Temple's inequality for a linear-plus-quadratic potential in three dimensions

(a) A particle in three dimensions has H = −∇² + V with V = r²/2 + 4r (ħ²/2m = 1). E₀ is its lowest energy. Enclose E₀ from the mean and variance of H in simple states, with a proved bound on the next level.
(b) E₀ is its lowest energy with angular momentum ℓ = 3. The rest is as in (a).

Bounds are rounded outwards (lower ones down, upper ones up), ρ is rounded down, and energy variances are rounded up. Gaps and percentages come from the rounded numbers as printed.

(a) The ground state has no node, so work among radial states. Here ∇²ψ = ψ″ + 2ψ′/r, with weight r².

Let E₁ be the next level in this sector. The Coulomb potential V₀ = −6/r has levels eₙ = −9/(n + 1)². Since
  r(V − V₀ − 31/3) = r³/2 + 4r² − 31r/3 + 6 = (1/2)r(r − 1)² + 5(r − 13/12)² + 19/144 ≥ 0
min–max gives E₁ ≥ −9/4 + 31/3 = 97/12.

If E₁ ≥ ρ, then (H − E₀)(H − ρ) ≥ 0, so a state of mean energy η < ρ and variance σ² gives Temple's bounds η − σ²/(ρ − η) ≤ E₀ ≤ η. Take ρ = 97/12.

For ψ = φ = e^(−3r/2), (H + 9/4)ψ = (r²/2 + 4r + 3/r)φ. Averaging over the normalized φ², ⟨rⁿ⁺¹⟩/⟨rⁿ⟩ = (n + 3)/3, so ⟨1/r²⟩ = 9/2, ⟨1/r⟩ = 3/2, ⟨r⟩ = 1, ⟨r²⟩ = 4/3, ⟨r³⟩ = 20/9 and ⟨r⁴⟩ = 40/9. Then
  (ψ, (H + 9/4)ψ) = ⟨r²/2 + 4r + 3/r⟩ = 2/3 + 4 + 9/2 = 55/6
  ‖(H + 9/4)ψ‖² = ⟨r⁴/4 + 4r³ + 16r² + 3r + 24 + 9/r²⟩ = 10/9 + 80/9 + 64/3 + 3 + 24 + 81/2 = 593/6
so η = −9/4 + 55/6 = 83/12 and σ² = 593/6 − (55/6)² = 533/36. Thus E₀ ≥ 83/12 − (533/36)/(97/12 − 83/12) = −485/84 > −5.774.

For ψ = (1 + 3r + 9r²/2)φ with φ = e^(−3r), (H − 6)ψ = (9r⁴/4 + 39r³/2 − 55r² + 40r − 6)φ. Averaging over the normalized φ², ⟨rⁿ⁺¹⟩/⟨rⁿ⟩ = (n + 3)/6, so ⟨r⟩ = 1/2, ⟨r²⟩ = 1/3, ⟨r³⟩ = 5/18, ⟨r⁴⟩ = 5/18, ⟨r⁵⟩ = 35/108, ⟨r⁶⟩ = 35/81, ⟨r⁷⟩ = 35/54 and ⟨r⁸⟩ = 175/162. Then
  ‖ψ‖² = ⟨81r⁴/4 + 27r³ + 18r² + 6r + 1⟩ = 45/8 + 15/2 + 6 + 3 + 1 = 185/8
  (ψ, (H − 6)ψ) = ⟨81r⁶/8 + 189r⁵/2 − 747r⁴/4 + 69r³/2 + 38r² + 22r − 6⟩ = 35/8 + 245/8 − 415/8 + 115/12 + 38/3 + 11 − 6 = 83/8
  ‖(H − 6)ψ‖² = ⟨81r⁸/16 + 351r⁷/4 + 531r⁶/4 − 1965r⁵ + 4558r⁴ − 4634r³ + 2260r² − 480r + 36⟩ = 175/32 + 455/8 + 2065/36 − 22925/36 + 11395/9 − 11585/9 + 2260/3 − 240 + 36 = 3203/288
so η = 6 + (83/8)/(185/8) = 1193/185 and σ² = (3203/288)/(185/8) − (83/185)² < 0.28. Thus E₀ ≥ 1193/185 − 0.28/(97/12 − 1193/185) > 6.277.

So 6.277 ≤ E₀ ≤ 6.449, a gap of 2.7% of the zero-point energy. Numerically (uncertified) E₀ ≈ 6.4223. On the same scale the lower bounds −5.774 and 6.277 miss it by 190% and 2.3%, and the upper bounds 6.917 and 6.449 by 7.7% and 0.42%. By Eckart's inequality the last state has a squared overlap of at least (ρ − η)/(ρ − E₀) ≥ (3629/2220)/(97/12 − 6.277) ≥ 0.904 with the true one.

(b) Writing ψ = r³Yf(r), with Y a spherical harmonic, makes f a radial function in 9 dimensions, with ∇²f = f″ + 8f′/r and weight r⁸.

The Coulomb potential V₀ = −24/r has levels eₙ = −144/(n + 4)². Since
  r(V − V₀ − 22) = r³/2 + 4r² − 22r + 24 = (r − 2)²(r/2 + 6) ≥ 0
min–max gives E₁ ≥ −144/25 + 22 = 406/25.

Take ρ = 81/5.

For f = (1 − r/4)φ with φ = r² e^(−3r), (H − 15)f = (−r³/8 − r²/2 + 10r − 69/2 + 87/(2r) − 18/r²)φ. Averaging over the normalized φ², ⟨rⁿ⁺¹⟩/⟨rⁿ⟩ = (n + 13)/6, so ⟨1/r⁴⟩ = 6/55, ⟨1/r³⟩ = 9/55, ⟨1/r²⟩ = 3/11, ⟨1/r⟩ = 1/2, ⟨r⟩ = 13/6, ⟨r²⟩ = 91/18, ⟨r³⟩ = 455/36, ⟨r⁴⟩ = 910/27, ⟨r⁵⟩ = 7735/81 and ⟨r⁶⟩ = 7735/27. Then
  ‖f‖² = ⟨r²/16 − r/2 + 1⟩ = 91/288 − 13/12 + 1 = 67/288
  (f, (H − 15)f) = ⟨r⁴/32 − 3r² + 149r/8 − 363/8 + 48/r − 18/r²⟩ = 455/432 − 91/6 + 1937/48 − 363/8 + 24 − 54/11 = −103/2376
  ‖(H − 15)f‖² = ⟨r⁶/64 + r⁵/8 − 9r⁴/4 − 11r³/8 + 989r²/8 − 729r + 8313/4 − 6723/(2r) + 12537/(4r²) − 1566/r³ + 324/r⁴⟩ = 7735/1728 + 7735/648 − 455/6 − 5005/288 + 89999/144 − 3159/2 + 8313/4 − 6723/4 + 37611/44 − 14094/55 + 1944/55 = 4597/57024
so η = 15 + (−103/2376)/(67/288) = 32753/2211 and σ² = (4597/57024)/(67/288) − (412/2211)² < 0.312. Thus E₀ ≥ 32753/2211 − 0.312/(81/5 − 32753/2211) > 14.588.

So 14.588 ≤ E₀ ≤ 14.814, a gap of 1.5% of the height above the bottom of the well. Numerically (uncertified) E₀ ≈ 14.7976. On the same scale the lower bound misses it by 1.4%, and the upper by 0.11%. By Eckart's inequality this state has a squared overlap of at least (ρ − η)/(ρ − E₀) ≥ (15326/11055)/(81/5 − 14.588) ≥ 0.86 with the true one.